Foreseeing from small pieces where a 2-RDM bound needs help: two C–C σ bonds and one C–H σ bond of bicyclo[1.1.1]pentane with its C2–C5 bond stretched to 2.10 Å

Bicyclo[1.1.1]pentane (C₅H₈, SMILES C1C2CC1C2, with its heavy atoms numbered from the left), with its C2–C5 bond stretched from 1.54 to 2.10 Å. Bond lengths in Å: C2–C3 1.52; C5–H12 1.08. We keep 6 electrons in 6 localized RHF/6-31G orbitals, and freeze the other 32. Filled in the mean field: 1 = σ(C2–C3), 2 = σ(C5–H12), 3 = σ(C2–C5). Empty: 4 = σ*(C2–C5), 5 = σ*(C2–C3), 6 = σ*(C5–H12).

H = Σ h_pq E_pq + ½ Σ (pq|rs)(E_pq E_rs − δ_qr E_ps), where E_pq = a_p†a_q + b_p†b_q, and a and b annihilate up and down electrons. Our bounds are for this finite model, defined by these rounded integrals, with h_pq = h_qp, (pq|rs) = (qp|rs) = (rs|pq) and all others zero. Repulsion integrals under 8 were replaced by their mean field. All energies are in millihartree.
h11 = −2469, h22 = −2455, h33 = −2226, h44 = −2007, h55 = −1561, h66 = −1541, h12 = 11, h13 = −102, h14 = −66, h15 = −134, h16 = −9, h23 = −70, h24 = 67, h26 = −172, h34 = 30, h35 = −41, h36 = −24, h45 = −36, h46 = 21, h56 = −7
(11|11) = 679, (11|22) = 195, (11|33) = 355, (11|44) = 383, (11|55) = 619, (11|66) = 199, (22|22) = 695, (22|33) = 353, (22|44) = 366, (22|55) = 194, (22|66) = 644, (33|33) = 470, (33|44) = 465, (33|55) = 349, (33|66) = 349, (44|44) = 498, (44|55) = 382, (44|66) = 364, (55|55) = 613, (55|66) = 197, (66|66) = 647
(13|13) = 17, (14|14) = 19, (15|15) = 153, (23|23) = 19, (24|24) = 23, (26|26) = 158, (34|34) = 154, (35|35) = 12, (36|36) = 13, (45|45) = 18, (46|46) = 17
(11|13) = 8, (11|15) = 8, (11|16) = 9, (11|24) = −11, (11|26) = 26, (11|34) = 107, (11|35) = 15, (11|45) = 8, (22|14) = 12, (22|15) = 11, (22|34) = −124, (22|36) = 16, (22|45) = 8, (33|13) = 23, (33|14) = 21, (33|15) = 58, (33|23) = 21, (33|24) = −22, (33|26) = 66, (33|35) = 10, (33|45) = 13, (33|46) = −8, (44|13) = 17, (44|14) = 17, (44|15) = 79, (44|23) = 14, (44|24) = −17, (44|26) = 78, (44|34) = 12, (44|45) = 9, (55|16) = 8, (55|24) = −11, (55|26) = 24, (55|34) = 110, (55|35) = 12, (66|14) = 12, (66|15) = 8, (66|26) = −10, (66|34) = −123, (66|36) = 12, (66|45) = 8
(13|14) = 17, (13|35) = 11, (13|45) = 15, (14|35) = 13, (14|45) = 17, (15|34) = 52, (23|24) = −20, (23|26) = 8, (23|36) = 12, (23|46) = −14, (24|36) = −13, (24|46) = 17, (26|34) = −43, (35|45) = 14, (36|46) = −14

We want to raise a lower bound on the energy E of the lowest singlet. In a large molecule, trying every condition would be too slow. Can small pieces of it, as in the method of increments, tell us which to add? The variational 2-RDM (two-electron reduced density matrix) lower bound, or bootstrap, is a semidefinite program. Its unknowns are the one- and two-body moments (expectation values), and it minimizes ⟨H⟩ under conditions that the true state meets. The moments that it finds, the minimizer, need not be those of any state. They can be taken real, and averaged over spin rotations. We start with the sum rules ⟨N⟩ = 6, ⟨E_pq N⟩ = 6⟨E_pq⟩ and ⟨S²⟩ = 0, and with ⟨O†O⟩ ≥ 0 for every O that removes two electrons (the P condition), adds two (Q) or moves one (G). At each step we try several further conditions, and keep the cheapest that gains at least two thirds as much as the best.

For orbital 1, say, α1 = a1†a1, β1 = b1†b1, α1′ = 1 − α1, n1 = E11, m1 = 2 − n1, S1 is its spin, and z1, s1 and d1 project on zero, single and double occupation. A configuration lists the number of electrons in each orbital. The upper bound comes from a trial state, here the lowest singlet eigenvector, at −8987.041. Its main configurations, with their weights rounded down, are 222000 92.9%, 220200 4.9%, 202002 0.69%, 022020 0.68%, 121110 0.29%, 211101 0.19%. Numbers are computed in floating point unless they are called proved. Proved bounds are rounded outwards. Unproved energies and gains can be off by 1 in their last digit, as we round them so that they add up. Working uses the printed numbers, an expectation value given without working uses the unrounded moments, and a 0 may be a small number rounded.

We group each empty orbital with the filled one with which it has the largest exchange integral (pq|pq), which gives {1,5}, {2,6} and {3,4}. A piece is a few of these groups, with the other orbitals frozen at their mean-field occupations. P, Q and G are exact for two electrons or two holes, so the error starts with pairs of groups. We compare them with the lowest singlet of each such piece that has two to four empty orbitals.
piece | filled orbitals | largest integral that excites both | gap
{1,2,5,6} | σ(C2–C3) and σ(C5–H12) | none | 0.028
{1,3,4,5} | σ(C2–C3) and σ(C2–C5) | (15|34) = 52 | 1.653
{2,3,4,6} | σ(C5–H12) and σ(C2–C5) | (26|34) = −43 | 1.592
If these errors simply added, the whole bound's would be 3.273.

Step 1. P, Q and G give −8990.663, which leaves a gap of 3.622. We show a few of the moments, rounded, in units of 10⁻⁴. We mostly pick ones that differ a lot from the trial state's, or that a test below depends on.
moment | meaning | trial state | minimizer
d5 | σ*(C2–C3) doubly occupied | 75 | 90
z1 | σ(C2–C3) empty | 75 | 90
m1m2 | holes in σ(C2–C3) times holes in σ(C5–H12) | 3 | 137
m2n5 | holes in σ(C5–H12) times electrons in σ*(C2–C3) | 3 | 131
S1·S4 | spin correlation of σ(C2–C3) and σ*(C2–C5) | 7 | 14
S1·S5 | spin correlation of σ(C2–C3) and σ*(C2–C3) | −12 | −13
E41E53 | electrons from σ(C2–C3) to σ*(C2–C5) and from σ(C2–C5) to σ*(C2–C3) | −142 | −324
Against the trial state, the minimizer changes the terms of H that move no electrons by +4.31. Among the others, it saves most on moving two electrons from σ(C2–C3) and σ(C2–C5) to σ*(C2–C5) and σ*(C2–C3) (−1.76), then a pair from σ(C5–H12) to σ*(C5–H12) (−1.45), then two electrons from σ(C5–H12) and σ(C2–C5) to σ*(C2–C5) and σ*(C5–H12) (−1.42).
With K = n4 + n5 + n6 electrons excited, ⟨K(K − 1)⟩/⟨K⟩ would be 1 for double excitations alone. It is 1.06 in the trial state and 1.45 in the minimizer, whose excitations come in larger bunches.

To find the numbered tests, we scan thousands of simple inequalities at the minimizer, and pick a few that it breaks, favouring short ones with a large estimated gain.

(1) The spin of σ*(C2–C5) can couple to σ(C2–C3) only while that holds one electron, and S1·S4 is −¾ in a singlet and ¼ in a triplet. So S1·S4 ≤ ¼ s1.
⟨¼ s1 − S1·S4⟩ = ¼(25) − 14 = −7.75, which is impossible. The trial state gives 2.1.

(2) The spin of σ*(C2–C3) can't pair fully with σ(C2–C3) and σ*(C2–C5) at once. They have spin j ≤ 1, and its product with a spin ½ is at least −(j + 1)/2. So S5·(S1 + S4) ≥ −s5.
⟨s5 + S1·S5 + S4·S5⟩ = 19 + (−13) + (−15) = −9, which is impossible. The trial state gives 0.9.

Erdahl's T1 condition is ⟨O†O + OO†⟩ ≥ 0 for any sum O of products of three annihilators. The three-body terms cancel. T2 is like T1, but for products of a creator followed by two annihilators. Braces limit O to some orbitals. Doublet or quartet limits O to that spin. We can ask that a few orbitals have a positive reduced density matrix, with only the electron numbers and spins that the other orbitals can complete. Its higher moments are new unknowns, shared with any other condition on those orbitals.
A condition's cost is its number of Lagrange multipliers: one for an equation or inequality, and r(r + 1)/2 for each spin block with r rows, which makes 2034 for P, Q and G. Its gain is the rise in the bound when we add it and solve again. Its gain in its piece is defined in the same way, for the piece made of its own orbitals, with the conditions kept so far that lie there.
condition | cost | gain in its piece | gain
T1 on {1,3,4,5} | 220 | 1.551 | 1.344
T1 on {2,3,4,6} | 220 | 1.531 | 1.415
quartet T2 on {1,2,5,6} | 300 | 0.014 | 0.153
quartet T2 on {1,3,4,5} | 300 | 1.551 | 1.308
quartet T2 on {2,3,4,6} | 300 | 1.531 | 1.361
density matrix of {1,2,5,6} | 860 | 0.028 | 0.552
We keep T1 on {2,3,4,6}, and the gap falls to 2.207.

Step 2.
moment | meaning | trial state | minimizer
d5 | σ*(C2–C3) doubly occupied | 75 | 91
m1m2 | holes in σ(C2–C3) times holes in σ(C5–H12) | 3 | 237
m2n5 | holes in σ(C5–H12) times electrons in σ*(C2–C3) | 3 | 234
S3·S5 | spin correlation of σ(C2–C5) and σ*(C2–C3) | 7 | 14
E51² | a pair from σ(C2–C3) to σ*(C2–C3) | −1713 | −1816
⟨K(K − 1)⟩/⟨K⟩ is 1.47, against 1.06 in the trial state.

The negative eigenvalues of the whole T1 matrix, over spin orbitals, add up to −894 in those units, with most weight on products of the orbitals 145 (9%), 135 (8%), 146 (8%) and 235 (8%). Those of T2 add up to −4870, led by 1†25 (5%), 5†16 (4%), 5†15 (3%) and 2†16 (3%).

(3) The spin of σ(C2–C5) can couple to σ*(C2–C3) only while that holds one electron. So S3·S5 ≤ ¼ s5.
⟨¼ s5 − S3·S5⟩ = ¼(17) − 14 = −9.75, which is impossible. The trial state gives 0.9.

(4) W = S4·S5 − S3·S5 vanishes unless σ*(C2–C3) has an unpaired electron. If only orbital 4 has one too, W ≥ −¾, and if only 3 has, W ≥ −¼. If both have, W is 0 in the quartet and ±½√3 in the doublets. So, rounding down, W ≥ −⅞ s5.
⟨⅞ s5 + S4·S5 − S3·S5⟩ = ⅞(17) + (−16) − 14 ≈ −15.1, which is impossible. The trial state gives 1.9.

condition | cost | gain in its piece | gain
T1 on {1,2,5,6} | 220 | 0.014 | 0.026
T1 on {1,3,4,5} | 220 | 1.551 | 1.346
quartet T2 on {1,3,4,5} | 300 | 1.551 | 1.433
quartet T2 on {2,3,4,6} | 300 | 0.000 | 0.026
density matrix of {1,2,5,6} | 860 | 0.028 | 0.240
The last addition has cut the gain of quartet T2 on {2,3,4,6} from 1.361 to 0.026. We keep T1 on {1,3,4,5}, and the gap falls to 0.861.

Step 3. The unit is now 10⁻⁵.
moment | meaning | trial state | minimizer
m1m2 | holes in σ(C2–C3) times holes in σ(C5–H12) | 34 | 1953
m2n5 | holes in σ(C5–H12) times electrons in σ*(C2–C3) | 33 | 1881
m3n4 | holes in σ(C2–C5) times electrons in σ*(C2–C5) | 20864 | 21133
E31² | a pair from σ(C2–C3) to σ(C2–C5) | 536 | 792
E51E43 | electrons from σ(C2–C3) to σ*(C2–C3) and from σ(C2–C5) to σ*(C2–C5) | −8525 | −9307
⟨K(K − 1)⟩/⟨K⟩ is 1.35, against 1.06 in the trial state.

(5) This tests the amplitude for moving a pair from σ(C5–H12) to σ(C2–C5) with the T1 operators u = a3b3a4, v = a1b1a4 and w = a2b2a4, writing (u,v) for ⟨u†v + vu†⟩.
(u,u) = ⟨α3β3α4 + α3′β3′α4′⟩ = ⟨α4 + α3′β3′ − α3′α4 − β3′α4⟩ = 5479 + 5121 − 5336 − 5231 = 33
(v,v) = ⟨α1β1α4 + α1′β1′α4′⟩ = ⟨α4 + α1′β1′ − α1′α4 − β1′α4⟩ = 5479 + 781 − 197 − 251 = 5812
(w,w) = ⟨α2β2α4 + α2′β2′α4′⟩ = ⟨α4 + α2′β2′ − α2′α4 − β2′α4⟩ = 5479 + 791 − 173 − 203 = 5894
(u,v) = ⟨a3†b3†b1a1⟩ = 396
(u,w) = ⟨a3†b3†b2a2⟩ = 421
(v,w) = ⟨a2†b2†b1a1⟩ = −62
For O = 20u − v − w, (O,O) = 400(33) + 5812 + 5894 − 40(396) − 40(421) + 2(−62) = −7898, which is impossible. The trial state gives 2769.

T2′ extends T2 by letting each of its two squares add its own single annihilators, on any of the same orbitals, to O.
condition | cost | gain in its piece | gain
quartet T2 on {1,3,4,5} | 300 | 0.000 | 0.156
quartet T2 on {2,3,4,6} | 300 | 0.000 | 0.158
density matrix of {1,2,5,6} | 860 | 0.028 | 0.121
density matrix of {2,3,4,6} | 860 | 0.061 | 0.311
T2′ on {1,2,5,6} | 2928 | 0.028 | 0.049
The last addition has raised the gain of quartet T2 on {2,3,4,6} from 0.026 to 0.158. We keep the density matrix of {2,3,4,6}, and the gap falls to 0.550.

Step 4.
moment | meaning | trial state | minimizer
m1m2 | holes in σ(C2–C3) times holes in σ(C5–H12) | 34 | 1695
m2n5 | holes in σ(C5–H12) times electrons in σ*(C2–C3) | 33 | 1697
E21 | an electron from σ(C2–C3) to σ(C5–H12) | −58 | −239
E51E43 | electrons from σ(C2–C3) to σ*(C2–C3) and from σ(C2–C5) to σ*(C2–C5) | −8525 | −9248
E62E43 | electrons from σ(C5–H12) to σ*(C5–H12) and from σ(C2–C5) to σ*(C2–C5) | 6535 | 7057
Against the trial state, the minimizer changes the terms of H that move no electrons by +1.14. Among the others, it saves most on moving two electrons from σ(C2–C3) and σ(C2–C5) to σ*(C2–C5) and σ*(C2–C3) (−0.69), then two electrons from σ(C5–H12) and σ(C2–C5) to σ*(C2–C5) and σ*(C5–H12) (−0.40), then a pair from σ(C2–C5) to σ*(C2–C5) (−0.36).
⟨K(K − 1)⟩/⟨K⟩ is 1.29, against 1.06 in the trial state.

The negative eigenvalues of T1 add up to −4102, led by 236 (10%), 145 (9%), 135 (9%) and 246 (7%). Those of T2 add up to −19996, led by 5†15 (4%), 6†26 (4%), 3†15 (3%) and 1†15 (3%).

(6) This tests the amplitude for moving an electron from σ(C2–C3) to σ(C5–H12) with the T2 operators u = b1†a1a3, v = b5†a3a5 and w = b2†a1a3.
(u,u) = ⟨α1β1′α3 + α1′β1α3′⟩ = ⟨β1′ − α1′β1′ + α1′α3′ − β1′α3′⟩ = 960 − 765 + 73 − 225 = 43
(v,v) = ⟨α3α5β5′ + α3′α5′β5⟩ = ⟨α5 − α3′α5 + α3′β5 − α5β5⟩ = 932 − 118 + 171 − 760 = 225
(w,w) = ⟨α1β2′α3 + α1′β2α3′⟩ = ⟨β2′ − α1′β2′ + α1′α3′ − β2′α3′⟩ = 893 − 438 + 73 − 166 = 362
(u,v) = ⟨a1†b5†b1a5⟩ = 94
(u,w) = ⟨−b2†b1 + b2†b1α1′ + b2†b1α3′⟩ = −(−119) + (−15) + (−4) = 100
(v,w) = ⟨a5†b2†b5a1⟩ = 1
For O = 5u − 2v − w, (O,O) = 25(43) + 4(225) + 362 − 20(94) − 10(100) + 4(1) = −539, which is impossible. The trial state gives 805.

condition | cost | gain in its piece | gain
T1 on {1,2,5,6} | 220 | 0.014 | 0.015
quartet T2 on {1,3,4,5} | 300 | 0.000 | 0.011
quartet T2 on {2,3,4,6} | 300 | 0.000 | 0.000
density matrix of {1,2,5,6} | 860 | 0.028 | 0.072
density matrix of {1,3,4,5} | 860 | 0.102 | 0.112
We keep the density matrix of {1,3,4,5}, and the gap falls to 0.438.

At three of the four steps, a condition with the largest gain in its piece also gained most in the whole. But at one of those steps it shared that largest gain with one that did worse in the whole. These four additions cost 2160. Leaving out each addition in turn would lose 0.000, 0.000, 0.112 and 0.112. So T1 on {2,3,4,6}, for one, could now be dropped. For comparison, P, Q and G would leave 0.528 with all of T1 at a cost of 2695, or 0.055 with all of T2′ at a cost of 30201.

For the conditions that we kept, the Lagrange multipliers write H as a constant plus terms with nonnegative expectation values (a sum-of-squares certificate, too long to print). Rounding them and the trial state, checking in exact arithmetic and rounding the result outwards proves −8987.479 ≤ E ≤ −8987.040.
Evaluating the certificate in the trial state shows where the remaining gap is, rounded so as to add up: 0.008 in P, 0.010 in Q, 0.366 in G, 0.022 in the density matrix of {2,3,4,6} and 0.032 in the density matrix of {1,3,4,5}. The other conditions have under 0.001 each.